Bound states of a network with three attractive vertices and three leads

The wires are AB, AF, BD of length 1; AC, CE, CF of length 2. Half-infinite leads start at A, E and F. A continuous ψ has the energy ∫ψ′² + Σαψ(vertex)², with α = −1 at A; α = −1/2 at D and F; α = 0 at C; α = 2 at E; α = 3 at B. Count the levels λ = −κ² below the continuum, and bound them.

Bounds on λ and κ are rounded outwards (lower ones down, upper ones up), and for the supersolution κ coth κℓ is rounded down and κ/sinh κℓ up. Percentages and factors come from the printed bounds, and are rounded up.

For given vertex values, named after the vertices, the least energy is approached with ψ linear on the wires and nearly constant on the leads:

3A²/2 + 5B² + 3C²/2 + D²/2 + 5E²/2 + F² − 2AB − AC − 2AF − 2BD − CE − CF
= (1/2)(D − 2B)² + 3(B − A/3)² + (5/2)(E − C/5)² + (7/6)(A − 3C/7 − 6F/7)² + (83/70)(C − 65F/83)² − (97/166)F².

With one negative square, there is exactly one negative level.

Cutting every wire at its midpoint lowers all levels, and forcing ψ = 0 at a vertex's neighbours raises the lowest. Either way, each attractive vertex is left at the centre of a star, whose κ solves one equation.

vertex | cut star | pinned star
A | κ[1 + 2 tanh(κ/2) + tanh(κ)] = 1, κ ≤ 0.509 | unbound: Σ1/ℓ = 5/2 ≥ 1
D | κ[tanh(κ/2)] = 1/2, κ ≤ 1.044 | unbound: Σ1/ℓ = 1 ≥ 1/2
F | κ[1 + tanh(κ/2) + tanh(κ)] = 1/2, κ ≤ 0.336 | unbound: Σ1/ℓ = 3/2 ≥ 1/2

So λ₁ ≥ −1.09. No pinned star binds, though the network does.

For given vertex values, the least energy plus κ²∫ψ² is a quadratic form. Its matrix Q has the diagonal α + κ×(leads) + Σκ coth κℓ and the off-diagonals −κ/sinh κℓ. At κ = 0.2, (κ coth κℓ, κ/sinh κℓ) is (1.013, 0.994) for ℓ = 1; (0.526, 0.487) for ℓ = 2. Rounded down and applied to (48, 16, 33, 32, 6, 52), Q gives

A: 1.752×48 − 0.994×(16 + 52) − 0.487×33 = 0.433
B: 5.026×16 − 0.994×(48 + 32) = 0.896
C: 1.578×33 − 0.487×(48 + 6 + 52) = 0.452
D: 0.513×32 − 0.994×16 = 0.512
E: 2.726×6 − 0.487×33 = 0.285
F: 1.239×52 − 0.994×48 − 0.487×33 = 0.645

Such a positive vector with no negative row (a supersolution) makes Q positive semidefinite, so λ₁ ≥ −0.04. In general Q has one negative pivot for each level below −κ². Take the pivots from A to F.

At κ = 0.189 they are 1.74, 4.45, 1.42, 0.287, 2.54, 0.0019, and at 0.188 the negative one is F's −0.0016, so −0.03573 ≤ λ₁ ≤ −0.03534.

Against that upper bound, κ² of the deepest cut star overstates the binding energy by at most a factor of 31, and the supersolution, with κ set just above the numerical ground state's, overstates it by at most 14%.

With R the inverse of the zero-energy form's matrix, changing one α by −1/Rᵥᵥ makes that form singular, and a level passes through zero.

vertex | α | Rᵥᵥ | the count becomes
A | −1 | −138/97 | 0 for α ≥ −41/138 ≈ −0.297
B | 3 | 17/97 | 2 for α < −46/17 ≈ −2.71
C | 0 | −20/97 | 0 for α ≥ 97/20 ≈ 4.85
D | −1/2 | 262/97 | 2 for α < −114/131 ≈ −0.870
E | 2 | 38/97 | 2 for α < −21/38 ≈ −0.553
F | −1/2 | −166/97 | 0 for α ≥ 7/83 ≈ 0.0843